Weighted clusters for the spin-1 Heisenberg model with single-ion anisotropy on the orthorhombic lattice, J = (0.5, 0.6, 1), Δ = 1, D = −1

Spins 1 sit on the infinite orthorhombic lattice (a simple cubic lattice with one coupling for each axis). Its 3D cell has one site (A), and A(1,0,0) is A shifted by (1,0,0) cells. Each cell's three bonds form three symmetry classes:
class 1, J₁ = 0.5: A–A(1,0,0) (making chains)
class 2, J₂ = 0.6: A–A(0,1,0) (making chains)
class 3, J₃ = 1: A–A(0,0,1) (making chains)
H = Σ J (SˣᵢSˣⱼ + SʸᵢSʸⱼ + Δ SᶻᵢSᶻⱼ) + D Σ (Sᶻᵢ)² counts each bond once, with Δ = 1, D = −1 and ħ = 1. Bound the ground-state energy per site, e.

Bounds are rounded outwards (lower ones down, upper ones up). Gaps and percentages come from the printed numbers.

Let t₁, t₂, t₃ be the means of ⟨SˣSˣ + SʸSʸ⟩ over each class, z₁, z₂, z₃ those of ⟨SᶻSᶻ⟩ over each class and q that of ⟨(Sᶻ)²⟩ over the sites. Then e = 0.5 t₁ + 0.6 t₂ + t₃ + 0.5 z₁ + 0.6 z₂ + z₃ − q. One bond splits by its total Sᶻ, with levels −1, 0.5, −0.5, −0.5, 0.5, 0.5 in class 1; −1.2, 0.6, −0.6, −0.6, 0.6, 0.6 in class 2; −2, 1, −1, −1, 1, 1 in class 3. (Sᶻ)² is 0 or 1. Term by term, e ≥ −2 × 1 − 1.2 − 2 = −5.2000.

Any state bounds e from above. These repeat a unit along the given cell vectors, perhaps with commuting or disjoint gates on top, so that interval arithmetic can evaluate them on the infinite lattice.
optimized unit | repeated by | e ≤
two unentangled spins | (1,1,0) (1,0,1) (0,1,1) | −3.1 + 10⁻⁶
one 10-site and one 6-site cluster | (2,2,0) (2,−1,1) (1,−1,−2) | −3.1993
one 10-site and one 6-site cluster joined by five 3-site gates | (2,−1,−1) (1,2,1) (0,2,−2) | −3.2406

For Anderson's cluster bound, spread one cell's total couplings, 0.5 for t₁, 0.6 for t₂, 1 for t₃, 0.5 for z₁, 0.6 for z₂, 1 for z₃ and −1 for q, over the matching terms in a cluster, to make an operator W. Averaged over its symmetry copies, ⟨W⟩ = e in the ground state, so e ≥ λ for its lowest eigenvalue λ. The weights can be tuned, and other terms added with weights that cancel over equivalent places, since neither changes that average. These are four of 15 clusters tried with tuned weights, each the best trade-off of bound and simplicity in its size range, except III, picked as a weaker contrast:
I, A with five of its six neighbours: A, A(−1,0,0), A(0,0,1), A(0,0,−1), A(0,1,0), A(0,−1,0)
II, A with its six neighbours: A, A(0,0,1), A(0,0,−1), A(0,1,0), A(0,−1,0), A(1,0,0), A(−1,0,0)
III, a class-3 bond with five of its ten neighbours: A, A(0,0,1), A(0,1,0), A(0,−1,0), A(0,1,1), A(0,−1,1), A(−1,0,0)
IV, A with its six neighbours and two further sites: A, A(0,0,1), A(0,0,−1), A(0,1,0), A(0,−1,0), A(1,0,0), A(−1,0,0), A(0,0,2), A(0,0,−2)

The table has certified lower bounds on e, with the number of free weights in brackets. The gap is from a row's best bound to the best trial state's energy, relative to 2.5739, that state's depth below the infinite-temperature energy −2/3.
cluster | sites | bonds by class | equal weights | tuned weights | added pair terms | added three-site terms | gap | seconds
I | 6 | 1+2+2 | −3.4868 | −3.3675 (3) | none free | none free | 4.9% | 0.5
II | 7 | 2+2+2 | −3.4403 | −3.3258 (3) | none free | none free | 3.3% | 1
III | 7 | 1+4+3 | −3.7064 | −3.5336 (8) | −3.5196 (16) | −3.5181 (61) | 11% | 2
IV | 9 | 2+2+4 | −3.5245 | −3.3223 (6) | −3.3168 (10) | not run | 3.0% | 6
On IV, tuned weights close 71% of the gap from −3.5245 and added pair terms 1.9%. The 6 sites of I beat the 7 of III by 0.1506.

Number the sites of II from 1 to 7. Each row's terms share its weight evenly.
for | terms | equal weight | mean in a ground state of that W | tuned weight
t₁ | 1–6, 1–7 | 0.5 | −0.213 | 0.5
t₂ | 1–4, 1–5 | 0.6 | −0.255 | 0.6
t₃ | 1–2, 1–3 | 1 | −0.418 | 1
z₁ | 1–6, 1–7 | 0.5 | −0.855 | 0.5
z₂ | 1–4, 1–5 | 0.6 | −0.856 | 0.6
z₃ | 1–2, 1–3 | 1 | −0.860 | 1
q | 1 | −1/7 | 0.876 | −1.83
q | 2, 3 | −2/7 | 0.956 | 0.38
q | 4, 5 | −2/7 | 0.984 | 0.24
q | 6, 7 | −2/7 | 0.989 | 0.21
Equal weights let q be 0.876 on site 1 but 0.989 on the equivalent site 6. Tuning gives these two terms the weights −1.8 and 0.11, and both means become 0.920 in a mixture of the tuned W's lowest states. For total Sᶻ = 2, 3, 4, 5, 6, W's lowest levels are −3.3139, −3.3211, −3.3258, −3.3258, −0.2487, and no other sector goes below the least of them. With these rounded weights, interval Cholesky factorization proves W ≥ −3.3258, so e ≥ −3.3258.

The best lower bound is the table's entry for IV with added pair terms, whose certificate isn't printed. So −3.3168 ≤ e ≤ −3.2406, which is 0.1406 to 0.2168 below the unentangled state's −3.1. Diagonalizing 8 sites with periods (1,2,0) (1,0,2) (1,−1,−1) gives an uncertified −2.3280, which the upper bound rules out for the infinite lattice.
uncertified mean | optimum of cluster IV | best trial state | difference × coefficient in e
t₁ | −0.2192 | −0.0150 | 0.1021
t₂ | −0.2479 | −0.0978 | 0.0901
t₃ | −0.3417 | −0.2215 | 0.1202
z₁ | −0.8466 | −0.9378 | −0.0456
z₂ | −0.8506 | −0.9406 | −0.0540
z₃ | −0.8602 | −0.9501 | −0.0899
q | 0.9228 | 0.9695 | −0.0467
The last column adds up to 0.0762, which is cluster IV's gap.

Retuning cluster II, without added terms, at other values of D gives these bounds, beside some of its uncertified means:
D | e ≥ | q
−1.75 | −4.0302 | 0.95
−1.5 | −3.7928 | 0.95
−1.25 | −3.5578 | 0.93
−0.75 | −3.0984 | 0.90
−0.5 | −2.8777 | 0.86
0 | −2.4828 | 0.67
Used as a trial state at another D, the original ground state has energy e + (q)(D + 1), which can't be below that row's bound. Since e ≤ −3.2406, D = 0 gives q ≥ (−2.4828 + 3.2406)/1 ≥ 0.757.